A Delsarte–Yudin test of a cyclic code of length 31 and dimension 6 over GF(2) as a ground state of −ln r on S³⁰

N = 64 classical particles lie on the unit sphere in ℝ³¹, and r is the chord between two. The energy E sums −ln r over all 2016 pairs, and E₀ is its minimum. The candidate is the sequences of length 31 over GF(2) that obey the linear recurrence with characteristic polynomial z⁶ + z⁵ + z⁴ + 1, with each symbol replaced by ±1 and the whole vector normalized.

Bounds are rounded outwards (lower ones down, upper ones up). Unlike other decimals, differences from a bound (also as percentages) use its printed value, and shares of the slack are rounded so that they add up.

Words that differ in w places have the inner product 1 − (2/31)w. The code is linear, and listing it gives each word's partners as 31 at w = 15, 31 at w = 16, 1 at w = 31.

With t = x·y = 1 − r²/2, a pair has f(t) = −½ ln(2 − 2t). The zonal polynomials of S³⁰ are P₁ = t, P₂ = (31t² − 1)/30, P₃ = (11t³ − t)/10, P₄ = (385t⁴ − 66t² + 1)/320, … Decimals are calculated from unrounded values, and then rounded.
t | partners n | f | P₂ | P₃ | P₄
−1 | 1 | −0.69314718 | 1 | −1 | 1
−1/31 | 31 | −0.36244794 | −1/31 | 95/29791 | 2689/923521
1/31 | 31 | −0.33017868 | −1/31 | −95/29791 | 2689/923521
So E/N = ½ Σ n f = −11.082286. The candidate's structure factors S_k = 1 + Σ n P_k are S₁ = 0, S₂ = 0, S₃ = 0, S₄ = 64960/29791, so it's a 3-design. Any configuration's S_k are sums of squares, and for h = Σ c_k P_k,
2E/N = 64c₀ − h(1) + Σ n (f − h) + Σ_(k≥1) c_k S_k.
A bound needs h ≤ f and c₁, c₂, … ≥ 0.

Interpolating f at its own −1, −1/31, −1/31, 1/31, 1/31 gives Newton coefficients −0.69314718, 0.34172255, 0.14740753, 0.094423887, 0.07018703, and h = −0.33829962 + 0.51517035 P₁ + 0.25369007 P₂ + 0.15170456 P₃ + 0.058337272 P₄. It proves E₀/N ≥ −11.14589, and misses the candidate by (c₄S₄)/2 ≈ 0.0636.

In an ideal 3-design, the 63 partners would have Σt = −1, Σt² = 33/31, Σt³ = −1. Gauss quadrature puts them at the roots of 496t² + 465t − 1, that is at −0.9396, 0.0021, with weights 1.21, 61.79. Let h touch f nearby. The divided differences of f at −9/10, −9/10, 0, 0 are
order 0: −0.66750053, −0.66750053, −0.34657359, −0.34657359
order 1: 0.26315789, 0.35658549, 0.5
order 2: 0.10380844, 0.15934945
order 3: 0.061712235
Newton's products expand as
t + 9/10 = 9/10 + P₁
(t + 9/10)² = 2611/3100 + (9/5) P₁ + (30/31) P₂
(t + 9/10)²t = 9/155 + (991/1100) P₁ + (54/31) P₂ + (10/11) P₃
So h = −0.33964164 + 0.5056102 P₁ + 0.20795851 P₂ + 0.056102032 P₃. The slack f − h = (t + 9/10)²t² f⁽⁴⁾(ξ)/24 is nonnegative, like every derivative of f. Hence E₀/N ≥ (64c₀ − h(1))/2 ≈ (64 × (−0.33964164) − 0.4300291)/2, and
−11.08355 ≤ E₀/N ≤ −11.08228.

These bounds differ by 0.00127, which is 0.29% of the 0.432 saved over random positions. Of the slack, 9.8% comes from t = −1, 40.8% from t = −1/31 and 49.4% from t = 1/31. The best of 48 numerical descents has the candidate's energy, to 0.01% of the gap, so its optimality is left open here.

Lower degrees give −11.166 (degree 1, contacts at −0.016) and −11.0855 (degree 2, contacts at −1, 0.001).